A one-dimensional mixture of two Bose gases and two Fermi gases with contact repulsion

Spinless particles fill an infinite line, with ħ = 1, total density 1 and pair potentials λc δ(x − x′). We bound the ground-state energy per particle, E, at λ = 0.05, 0.1, 1 and 10.

Species | Density | Mass | c with A | c with B | c with C | c with D
A (boson) | 0.2 | 1 | 2 | 2 | 1 | 1
B (boson) | 0.6 | 1 | 2 | 4 | 1 | 0
C (fermion) | 0.1 | 1 | 1 | 1 | – | 2
D (fermion) | 0.1 | 1 | 1 | 0 | 2 | –

Bounds on E and e(γ) are rounded outwards (lower ones down, upper ones up). Gaps come from the printed numbers.

A Lieb–Liniger gas of density n, inverse mass μ and coupling g has the energy density μn³e(γ)/2, with γ = g/(μn). Here e rises from γ at weak coupling to π²/3, and is enclosed from its integral equation, at the unrounded γ. The lowest state of any symmetry is bosonic, so this is a lower bound for any set of species that share μ and g. Split H into such pieces, where the μ's of those that hold a species add to at most its 1/mass, and the g's of those that hold a pair to at most its λc. The pieces' energies add to a lower bound. Like fermions never meet, so their coupling counts as ∞.

λ | Piece | n | μ | g | γ | e(γ) ≥ | Energy
0.05 | ABC | 0.9 | 0.28 | 0.05 | 0.198 | 0.16344 | 0.016681
0.05 | AB | 0.8 | 0.3 | 0.05 | 0.208 | 0.17077 | 0.013115
0.05 | CD | 0.2 | 0.12 | 0.1 | 4.17 | 1.6180 | 0.000777
0.05 | B | 0.6 | 0.42 | 0.1 | 0.397 | 0.30084 | 0.013646
0.05 | C | 0.1 | 0.6 | ∞ | ∞ | 3.2898 | 0.000987
0.05 | D | 0.1 | 0.88 | ∞ | ∞ | 3.2898 | 0.001448
So E ≥ 0.04665. Unused coupling: AD 0.05.
0.1 | ABC | 0.9 | 0.3 | 0.1 | 0.370 | 0.2835 | 0.03100
0.1 | AB | 0.8 | 0.29 | 0.1 | 0.431 | 0.3228 | 0.02396
0.1 | CD | 0.2 | 0.23 | 0.2 | 4.35 | 1.653 | 0.00152
0.1 | B | 0.6 | 0.41 | 0.2 | 0.813 | 0.5440 | 0.02409
0.1 | C | 0.1 | 0.47 | ∞ | ∞ | 3.289 | 0.00077
0.1 | D | 0.1 | 0.77 | ∞ | ∞ | 3.289 | 0.00127
So E ≥ 0.0826. Unused coupling: AD 0.1.
1 | ABC | 0.9 | 0.39 | 1 | 2.85 | 1.3116 | 0.1865
1 | AB | 0.8 | 0.33 | 1 | 3.79 | 1.5396 | 0.1301
1 | CD | 0.2 | 0.61 | 2 | 16.4 | 2.6218 | 0.0064
1 | B | 0.6 | 0.28 | 2 | 11.9 | 2.4294 | 0.0735
1 | D | 0.1 | 0.39 | ∞ | ∞ | 3.2898 | 0.0006
So E ≥ 0.397. Unused coupling: AD 1.
10 | ABC | 0.9 | 0.75 | 10 | 14.8 | 2.564 | 0.7009
10 | AB | 0.8 | 0.25 | 10 | 50.0 | 3.042 | 0.1947
10 | CD | 0.2 | 0.25 | 20 | 400 | 3.257 | 0.0033
10 | D | 0.1 | 0.75 | ∞ | ∞ | 3.289 | 0.0012
So E ≥ 0.900. Unused coupling: AD 10, BB 20.

From above, a group of species shares one Lieb–Liniger wavefunction, with μ averaged over its particles and g over its pairs. Groups that overlap are independent, and add the mean field λc n n′ for each two of their species. Separate domains divide the line; n is then the density inside one, and its energy is weighted by its share.

λ | Group | Domain (share) | n | μ | g | γ | e(γ) ≤ | Energy
0.05 | AB | 1 (1) | 0.8 | 1 | 5/32 | 0.195 | 0.16115 | 0.041254
0.05 | C | 1 (1) | 0.1 | 1 | ∞ | ∞ | 3.2899 | 0.001645
0.05 | D | 1 (1) | 0.1 | 1 | ∞ | ∞ | 3.2899 | 0.001645
Mean field adds 0.006000, so E ≤ 0.05055.
0.1 | AB | 1 (1) | 0.8 | 1 | 5/16 | 0.391 | 0.29683 | 0.07599
0.1 | C | 1 (1) | 0.1 | 1 | ∞ | ∞ | 3.2899 | 0.00164
0.1 | D | 1 (1) | 0.1 | 1 | ∞ | ∞ | 3.2899 | 0.00164
Mean field adds 0.01200, so E ≤ 0.0913.
1 | A | 1 (0.2) | 1 | 1 | 2 | 2.00 | 1.051 | 0.1051
1 | B | 2 (0.8) | 0.75 | 1 | 4 | 5.33 | 1.823 | 0.3076
1 | CD | 2 (0.8) | 0.25 | 1 | ∞ | ∞ | 3.290 | 0.0206
Mean field adds 0.0750, so E ≤ 0.509.
10 | A | 1 (0.21) | 20/21 | 1 | 20 | 21.0 | 2.748 | 0.2493
10 | B | 2 (0.67) | 60/67 | 1 | 40 | 44.7 | 3.015 | 0.7254
10 | D | 2 (0.67) | 10/67 | 1 | ∞ | ∞ | 3.290 | 0.0037
10 | C | 3 (0.12) | 5/6 | 1 | ∞ | ∞ | 3.290 | 0.1142
So E ≤ 1.093.

Method | λ = 0.05 | λ = 0.1 | λ = 1 | λ = 10
E ≥, pieces of one species (0.03 s per λ) | 0.03270 | 0.0559 | 0.228 | 0.350
E ≥, pieces of up to two species (0.08 s) | 0.04577 | 0.0807 | 0.375 | 0.735
E ≥, pieces of up to three species (0.1 s) | 0.04665 | 0.0826 | 0.397 | 0.900
E ≥, pieces of up to four species (0.1 s) | 0.04665 | 0.0826 | 0.397 | 0.900
E ≤, all independent | 0.05071 | 0.0920 | 0.589 | 3.951
E ≤, one group | 1.64494 | 1.6450 | 1.645 | 1.645
E ≤, all apart | 0.14764 | 0.2254 | 0.834 | 1.495
E ≤, best grouping | 0.05055 | 0.0913 | 0.509 | 1.093
best gap/upper bound | 7.7% | 9.5% | 22% | 18%